One electron on the bare nuclei of dimethyl sulfoxide

The 10 nuclei of C₂H₆OS are fixed by this idealized Z-matrix, in bohr and degrees:
C1
S2 C1 3.4
C3 S2 3.4 C1 96
O4 S2 2.85 C1 107.5 C3 −110
H5 C1 2.05 S2 108.5 C3 178
H6 C1 2.05 S2 109.5 C3 −63
H7 C1 2.05 S2 110 C3 58
H8 C3 2.05 S2 110 C1 −58
H9 C3 2.05 S2 109.5 C1 63
H10 C3 2.05 S2 108.5 C1 −178
One nonrelativistic electron in ℝ³ has H = −½Δ − Σ Zᵢ/rᵢ in atomic units. We enclose the deepest levels of this ion, C₂H₆OS⁴¹⁺.

Bounds are rounded outwards (lower ones down, upper ones up). Percentages come from the printed numbers.

Near a nucleus Z, the other 9 attract by Φ + U₁ + U₂ + …, where the multipole Uₗ has the angular mean square (Mₗrˡ)²/(2l+1), so M₁ is the field. Its 1s level should be near e = −Z²/2 − Φ. Distances are shown rounded, but all sums use them unrounded.
S2: Φ = 2×6/3.4 + 8/2.85 + 2×1/4.49 + 2×1/4.52 + 2×1/4.53 ≈ 7.666, so e ≈ −135.666. The fields, 0.98 from O4, 0.52 from C1, 0.52 from C3, 0.050 from H5 and 5 more, combine to M₁ = 0.983; M₂ = 0.249 and M₃ = 0.170.

Cutting space into disjoint balls and their exterior, with Neumann conditions, lowers every level. For a nucleus alone in a ball of radius d, the slopes of hydrogen's regular s and p solutions at Zd give floors, in units of Z²: S (d = 0.9) has its first two levels above −0.501×256 and −0.127×256; O (d = 0.6) has no level under −0.509×64; C (d = 0.7) has no level under −0.522×36; H (d = 0.6) has no level under −2.557. In O4's ball the others attract by at most Σ Z/(distance − 0.6) ≈ 6/4.45 + 16/2.25 + 6/4.44 + 1/4.99 + 1/6.18 + 1/4.81 + 1/4.79 + 1/6.17 + 1/4.97, which rounds up to 11.0. The exterior's potential is harmonic, so it is lowest on some ball's surface. For each ball, here are that attraction, the floors under its first two levels, and the floor under the potential on its surface.
ball | others | first | second | surface
C1, C3 | 12.0 | −30.8 | – | −20.6
S2 | 10.6 | −138.9 | −43.2 | −28.4
O4 | 11.0 | −43.6 | – | −24.4
H7 (the worst H) | 12.5 | −15.1 | – | −14.2
So at most one level lies under ρ = −43.6, set by O4's first level, and the ground energy is at least −138.9, against −882 for the united atom. The balls tried give no ρ a full hartree above the 1s levels of C and O, so those aren't enclosed.

With that count, Temple's lower bound lies about σ²/(−43.6 − e) under the energy of a trial function with variance σ². A plain 1s has σ² ≈ M₁²/Z² + 9M₂²/2Z⁴ + 45M₃²/Z⁶. The factor 1 + Σ Uₗ(1/(lZ²) + r/((l+1)Z)), over l ≤ L, cancels those multipoles and gains about 9M₁²/4Z⁴ + 15M₂²/2Z⁶ + 525M₃²/8Z⁸.
S2: σ² ≈ 0.983²/256 + 0.249²/14564 + 0.170²/372827 ≈ 0.0038, and with every remainder bounded it is at most 0.0038, costing 0.0038/92.1 = 4.1×10⁻⁵. Polarizing gains 3.3×10⁻⁵ + 2.8×10⁻⁸ + 4.4×10⁻¹⁰, and leaves σ² ≤ 4.3×10⁻⁶, 8.8×10⁻⁸, 8.4×10⁻⁹ for L = 1, 2, 3.

Temple's and Ritz's bounds take 0.1 s of interval arithmetic. The table has the level's enclosure without polarization, its widths before rounding as L grows, and the best enclosure.
level | near | L=0 | widths at L=1, 2, 3 | best | width/Φ
1 | S2 | [−135.665659, −135.665617] | 5×10⁻⁸, 1×10⁻⁹, 9×10⁻¹¹ | [−135.665650830, −135.665650829] | 1×10⁻⁸%

To more digits S2's e is in [−135.6656177, −135.6656176], so level 1 lies between 3.31×10⁻⁵ and 3.33×10⁻⁵ below it. The balls' −138.9 was 2.4% too low.